Combining N-representability conditions on a budget: 10 electrons in 8 orbitals of Zn(O)H⁻ with its Zn–O bond stretched to 1.90 Å

Zn(O)H⁻, linear at the metal, with its Zn–O bond stretched from 1.63 to 1.90 Å. It lies along z. Bond lengths in Å: Zn–H 1.58. We keep 10 electrons in 8 atom-centred combinations of RHF/def2-SVP orbitals, and freeze the other 30. They are 1 = s(O), 2 = sp(Zn→H), 3 = s(H), 4 = sp(Zn→O), 5 = sp(O→Zn), 6 = px(O), 7 = py(O), 8 = py(Zn).

H = Σ h_pq E_pq + ½ Σ (pq|rs)(E_pq E_rs − δ_qr E_ps), where E_pq = a_p†a_q + b_p†b_q, and a and b annihilate up and down electrons. Our bounds are for this finite model, defined by these rounded integrals, with h_pq = h_qp, (pq|rs) = (qp|rs) = (rs|pq) and all others zero. Repulsion integrals under 6 were replaced by their mean field. All energies are in millihartree.
h11 = −5149, h22 = −1865, h33 = −1930, h44 = −2695, h55 = −5153, h66 = −4577, h77 = −4759, h88 = −2162, h12 = 140, h13 = 25, h14 = −292, h15 = −394, h23 = −221, h24 = −59, h25 = 76, h34 = −79, h35 = 5, h45 = −185, h78 = 103
(11|11) = 834, (11|22) = 185, (11|33) = 150, (11|44) = 308, (11|55) = 675, (11|66) = 677, (11|77) = 718, (11|88) = 228, (22|22) = 379, (22|33) = 390, (22|44) = 263, (22|55) = 213, (22|66) = 200, (22|77) = 195, (22|88) = 318, (33|33) = 843, (33|44) = 214, (33|55) = 168, (33|66) = 159, (33|77) = 155, (33|88) = 265, (44|44) = 375, (44|55) = 385, (44|66) = 339, (44|77) = 337, (44|88) = 321, (55|55) = 944, (55|66) = 694, (55|77) = 730, (55|88) = 272, (66|66) = 682, (66|77) = 648, (66|88) = 248, (77|77) = 758, (77|88) = 249, (88|88) = 362
(14|14) = 11, (15|15) = 61, (16|16) = 111, (17|17) = 123, (23|23) = 17, (24|24) = 8, (28|28) = 47, (45|45) = 16, (46|46) = 18, (47|47) = 10, (48|48) = 52, (56|56) = 62, (57|57) = 66, (67|67) = 35
(11|12) = −12, (11|13) = −12, (11|14) = 48, (11|15) = −32, (11|23) = −13, (11|24) = −20, (11|34) = 21, (11|35) = −8, (11|45) = −30, (11|78) = −34, (22|12) = 13, (22|14) = −16, (22|15) = 12, (22|24) = 16, (22|34) = −7, (22|45) = 8, (33|12) = 23, (33|13) = −23, (33|14) = −15, (33|15) = 10, (33|23) = −44, (33|25) = 8, (33|34) = −8, (33|35) = −6, (44|14) = −16, (44|15) = 26, (44|23) = −8, (44|25) = −11, (44|34) = 12, (44|45) = 27, (55|12) = −7, (55|13) = −12, (55|14) = 11, (55|15) = 96, (55|23) = −14, (55|24) = −22, (55|25) = −7, (55|34) = 26, (55|35) = −10, (55|45) = −11, (55|78) = −26, (66|12) = −10, (66|13) = −10, (66|14) = 24, (66|15) = 42, (66|23) = −12, (66|24) = −19, (66|34) = 22, (66|35) = −6, (66|45) = −11, (66|78) = −23, (77|12) = −11, (77|13) = −11, (77|14) = 28, (77|15) = 44, (77|23) = −13, (77|24) = −21, (77|34) = 23, (77|35) = −7, (77|45) = −15, (77|78) = −30, (88|14) = −19, (88|15) = 17, (88|24) = 19, (88|25) = −6, (88|45) = 15
(14|15) = −14, (14|45) = −6, (16|26) = −6, (16|46) = 17, (16|56) = 44, (17|18) = −12, (17|27) = −7, (17|47) = 16, (17|48) = 14, (17|57) = 48, (18|48) = −8, (18|57) = −6, (27|48) = −6, (28|48) = 26, (45|78) = 6, (46|56) = 9, (47|48) = 13, (47|57) = 6, (48|57) = 14

What is the best lower bound on the energy E of the lowest singlet that we can find, if the conditions that we add to P, Q and G may cost 8000 in all? The variational 2-RDM (two-electron reduced density matrix) lower bound, or bootstrap, is a semidefinite program. Its unknowns are the one- and two-body moments (expectation values), and it minimizes ⟨H⟩ under conditions that the true state meets. The moments that it finds, the minimizer, need not be those of any state. They can be taken real, and averaged over spin rotations and the changes of orbitals' signs that leave H unchanged. We start with the sum rules ⟨N⟩ = 10, ⟨E_pq N⟩ = 10⟨E_pq⟩ and ⟨S²⟩ = 0, and with ⟨O†O⟩ ≥ 0 for every O that removes two electrons (the P condition), adds two (Q) or moves one (G).

For orbital 1, say, α1 = a1†a1, β1 = b1†b1, α1′ = 1 − α1, n1 = E11, q1 = n1 − 1, S1 is its spin, and z1, s1 and d1 project on zero, single and double occupation. A configuration lists the number of electrons in each orbital. The upper bound comes from a trial state, here the lowest singlet eigenvector, at −22217.947. Its main configurations, with their weights rounded down, are 21111220 22.8%, 21102220 13.4%, 20211220 13.3%, 21102211 8.0%, 20202220 7.5%, 22011220 4.5%. Numbers are computed in floating point unless they are called proved. Proved bounds are rounded outwards. Unproved energies and gains can be off by 1 in their last digit, as we round them so that they add up. Working uses the printed numbers, an expectation value given without working uses the unrounded moments, and a 0 may be a small number rounded.

P, Q and G give −22223.819, which leaves a gap of 5.872. We show a few of the moments, rounded, in units of 10⁻⁴. We mostly pick ones that differ a lot from the trial state's, or that a test below depends on.
moment | meaning | trial state | minimizer
d8 | py(Zn) doubly occupied | 31 | 73
q3n8 | excess electrons in s(H) times electrons in py(Zn) | 412 | 340
S2·S3 | spin correlation of sp(Zn→H) and s(H) | −3872 | −3950
S2·S5 | spin correlation of sp(Zn→H) and sp(O→Zn) | 71 | 120
S2·S8 | spin correlation of sp(Zn→H) and py(Zn) | 67 | 119
S7·S8 | spin correlation of py(O) and py(Zn) | −1684 | −1744
E42 | an electron from sp(Zn→H) to sp(Zn→O) | 1756 | 1805
Against the trial state, the minimizer changes the terms of H that move no electrons by −2.93. Among the others, it saves most on moving an electron from sp(Zn→H) to sp(Zn→O) (−1.96), then an electron from s(O) to sp(O→Zn) (−1.74), then two electrons from sp(Zn→H) and sp(Zn→O) to py(Zn) (−1.03).

Erdahl's T1 condition is ⟨O†O + OO†⟩ ≥ 0 for any sum O of products of three annihilators. The three-body terms cancel. T2 is like T1, but for products of a creator followed by two annihilators. The negative eigenvalues of the whole T1 matrix, over spin orbitals, add up to −1607 in those units, with most weight on products of the orbitals 238 (10%), 234 (5%), 278 (5%) and 235 (5%). Those of T2 add up to −7228, led by 8†78 (2%), 7†23 (2%), 8†45 (2%) and 8†23 (2%).

To find the numbered tests, we scan thousands of simple inequalities at the minimizer, and pick a few that it breaks, favouring short ones with a large estimated gain.

(1) This tests the amplitude for moving an electron from sp(Zn→H) to sp(Zn→O) with the T1 operators u = a2a3b8, v = a2a3b7 and w = a3a4b8, writing (u,v) for ⟨u†v + vu†⟩.
(u,u) = ⟨α2α3β8 + α2′α3′β8′⟩ = ⟨1 − α2 − α3 − β8 + α2α3 + α2β8 + α3β8⟩ = 10000 − 4145 − 6070 − 1227 + 317 + 452 + 732 = 59
(v,v) = ⟨α2α3β7 + α2′α3′β7′⟩ = ⟨β7′ + α2α3 − α2β7′ − α3β7′⟩ = 1217 + 317 − 453 − 734 = 347
(w,w) = ⟨α3α4β8 + α3′α4′β8′⟩ = ⟨1 − α3 − α4 − β8 + α3α4 + α3β8 + α4β8⟩ = 10000 − 6070 − 3284 − 1227 + 2040 + 732 + 214 = 2405
(u,v) = ⟨−b8†b7 + b8†b7α2 + b8†b7α3⟩ = −2827 + 1115 + 1730 = 18
(u,w) = ⟨a4†a2 − a4†a2α3 − a4†a2β8⟩ = 902 − 423 − 59 = 420
(v,w) = ⟨−a4†b8†b7a2⟩ = −246
For O = 5u − v − w, (O,O) = 25(59) + 347 + 2405 − 10(18) − 10(420) + 2(−246) = −645, which is impossible. The trial state gives 347.

(2) X = β6′ + β7′ + α8 − β8 takes integer values, so X(X − 1) ≥ 0.
⟨½X(X − 1)⟩ = ⟨β8 + β6′β7′ + β6′α8 − β6′β8 + β7′α8 − β7′β8 − α8β8⟩ = 1227 + 0 + 0 − 0 + 34 − 1197 − 73 = −9, which is impossible. The trial state gives 13.6.

(3) X = β7′ + α8 − β8 takes integer values, so X(X − 1) ≥ 0.
⟨½X(X − 1)⟩ = ⟨β8 + β7′α8 − β7′β8 − α8β8⟩ = 1227 + 34 − 1197 − 73 = −9, which is impossible. The trial state gives 13.4.

(4) This tests the amplitude for moving an electron from sp(Zn→O) to sp(O→Zn) with the T1 operators u = a2a3a4, v = a2a3a5 and w = a1a3a5.
(u,u) = ⟨α2α3α4 + α2′α3′α4′⟩ = ⟨1 − α2 − α3 − α4 + α2α3 + α2α4 + α3α4⟩ = 10000 − 4145 − 6070 − 3284 + 317 + 1211 + 2040 = 69
(v,v) = ⟨α2α3α5 + α2′α3′α5′⟩ = ⟨1 − α2 − α3 − α5 + α2α3 + α2α5 + α3α5⟩ = 10000 − 4145 − 6070 − 6776 + 317 + 2868 + 3968 = 162
(w,w) = ⟨α1α3α5 + α1′α3′α5′⟩ = ⟨α1′ − α1′α3 − α1′α5 + α3α5⟩ = 276 − 243 − 208 + 3968 = 3793
(u,v) = ⟨−a5†a4 + a5†a4α2 + a5†a4α3⟩ = −4240 + 1728 + 2634 = 122
(u,w) = ⟨a2†a4†a5a1⟩ = −417
(v,w) = ⟨−a2†a1 + a2†a1α3 + a2†a1α5⟩ = −(−1112) + (−1080) + (−761) = −729
For O = 12u − 12v − w, (O,O) = 144(69) + 144(162) + 3793 − 288(122) − 24(−417) + 24(−729) = −5567, which is impossible. The trial state gives 2348.

T2′ extends T2 by letting each of its two squares add its own single annihilators, on any of the same orbitals, to O. Three sets in braces give the orbitals for each of O's three factors. Doublet or quartet limits O to that spin. We can ask that a few orbitals have a positive reduced density matrix, with only the electron numbers and spins that the other orbitals can complete. Its higher moments are new unknowns, shared with any other condition on those orbitals. Three-positivity is ⟨O†O⟩ ≥ 0 for every O with terms of degree one and three, with the three-body moments as new unknowns.
A condition's cost is its number of Lagrange multipliers: one for an equation or inequality, and r(r + 1)/2 for each spin block with r rows, which makes 6304 for P, Q and G. Its least eigenvalue is that of its matrix at the current minimizer, in the moments' units, with a row for each distinct product of operators. Its gain is the rise in the bound when we add it and solve again. A density matrix has a row for each allowed state. Higher moments are chosen to make the least eigenvalue as large as possible, even where kept conditions share them.
These are the candidates, each tried on its own. Some come from the tests. The others are of types drawn at random, with any orbitals picked from many choices for a large estimated gain, at this minimizer or at the one with another candidate added.
condition | cost | least eigenvalue | gain
(a) T1 on {3}{1,2}{4,5} | 46 | −19 | 0.358
(b) (2) for every choice of orbitals | 168 | – | 0.026
(c) density matrix of {2,3,4,8} | 902 | −1.2 | 2.230
(d) three-positivity on {5,6,8} | 1094 | −0.01 | 0.000
(e) quartet T2 on {2,5,7,8}†{2,4,5,7,8}{3,4,5,7,8} | 1830 | −39 | 1.140
(f) T2′ on {1,2,4,5,7,8}†{2,4}{5,7} | 2130 | −1.1 | 0.018
(g) T2′ on {2,4,5,7,8}†{2,7,8}{2,3,7,8} | 4293 | −37 | 0.754
(h) T1 on {2,3,4,5,8}{2,3,4,5,8}{1,3,4,5,7,8} | 4560 | −64 | 3.151

Do the gains add? We try some pairs.
conditions | cost | sum of their gains | gain together
(a) and (c) | 948 | 2.588 | 2.281
(a) and (e) | 1876 | 1.498 | 1.155
(a) and (f) | 2176 | 0.376 | 0.371
(c) and (d) | 1996 | 2.230 | 2.231
(c) and (e) | 2732 | 3.370 | 2.454
(c) and (f) | 3032 | 2.248 | 2.260
(c) and (g) | 5195 | 2.984 | 2.274
(d) and (e) | 2924 | 1.140 | 1.152
(d) and (f) | 3224 | 0.018 | 0.019
(e) and (f) | 3960 | 1.158 | 1.181
(e) and (g) | 6123 | 1.894 | 1.331
(g) and (h) | 8853 | 3.905 | 3.151
Of these pairs, (c) and (e) overlap most, by 0.916. (e) and (f) help each other most, by 0.023.

These are all the combinations that fit the budget and leave no room for another candidate.
conditions | cost | sum of their gains | gain together
(a), (b), (c), (d), (e) and (f) | 6170 | 3.772 | 2.488
(a), (b), (c), (d) and (g) | 6503 | 3.368 | 2.309
(a), (b), (c), (d) and (h) | 6770 | 5.765 | 3.439
(a), (b), (c), (e) and (g) | 7239 | 4.508 | 2.455
(a), (b), (c), (e) and (h) | 7506 | 6.905 | 3.430
(a), (b), (c), (f) and (g) | 7539 | 3.386 | 2.331
(a), (b), (c), (f) and (h) | 7806 | 5.783 | 3.440
(a), (b), (d), (e) and (g) | 7431 | 2.278 | 1.348
(a), (b), (d), (e) and (h) | 7698 | 4.675 | 3.160
(a), (b), (d), (f) and (g) | 7731 | 1.156 | 0.948
(a), (b), (d), (f) and (h) | 7998 | 3.553 | 3.174
We keep (a), (b), (c), (f) and (h). Adding up the separate gains would have chosen (a), (b), (c), (e) and (h), and lost 0.010.

The gap is now 2.432. What is still wrong with the minimizer? The unit is now 10⁻⁵.
moment | meaning | trial state | minimizer
z6 | px(O) empty | 60 | 90
S5·S6 | spin correlation of sp(O→Zn) and px(O) | 0 | 10
S5·S8 | spin correlation of sp(O→Zn) and py(Zn) | −807 | −1060
S7·S8 | spin correlation of py(O) and py(Zn) | −16839 | −17442
E51 | an electron from s(O) to sp(O→Zn) | 877 | 1077
Against the trial state, the minimizer changes the terms of H that move no electrons by −1.43. Among the others, it saves most on moving an electron from s(O) to sp(O→Zn) (−0.98), then an electron from sp(Zn→H) to sp(Zn→O) (−0.97), then an electron from py(O) to py(Zn) (−0.84).

The negative eigenvalues of T1 add up to −939, led by 238 (8%), 237 (8%), 458 (7%) and 188 (5%). Those of T2 add up to −9550, led by 7†58 (2%), 3†12 (2%), 5†45 (2%) and 7†18 (2%).

(5) The spin of sp(O→Zn) can couple to px(O) only while that holds one electron, and S5·S6 is −¾ in a singlet and ¼ in a triplet. So S5·S6 ≤ ¼ s6.
⟨¼ s6 − S5·S6⟩ = ¼(5) − 10 = −8.75, which is impossible. The trial state gives 0.

(6) The spin of px(O) can't pair fully with s(H) and sp(Zn→O) at once. They have spin j ≤ 1, and its product with a spin ½ is at least −(j + 1)/2. So S6·(S3 + S4) ≥ −s6.
⟨s6 + S3·S6 + S4·S6⟩ = 5 + (−26) + 2 = −19, which is impossible. The trial state gives 0.

Leaving out each addition in turn would lose 0.000, 0.000, 0.277, 0.010 and 1.133. So (2) for every choice of orbitals, for one, could now be dropped. For comparison, P, Q and G would leave 2.197 with all of T1 at a cost of 15792, or 0.213 with all of T2′ at a cost of 164856.

For the conditions that we kept, the Lagrange multipliers write H as a constant plus terms with nonnegative expectation values (a sum-of-squares certificate, too long to print). Rounding them and the trial state, checking in exact arithmetic and rounding the result outwards proves −22220.380 ≤ E ≤ −22217.947.
Evaluating the certificate in the trial state shows where the remaining gap is, rounded so as to add up: 0.074 in P, 0.298 in Q, 1.217 in G, 0.116 in the density matrix of {2,3,4,8}, 0.037 in T2′ on {1,2,4,5,7,8}†{2,4}{5,7} and 0.690 in T1 on {2,3,4,5,8}{2,3,4,5,8}{1,3,4,5,7,8}. The other conditions have under 0.001 each.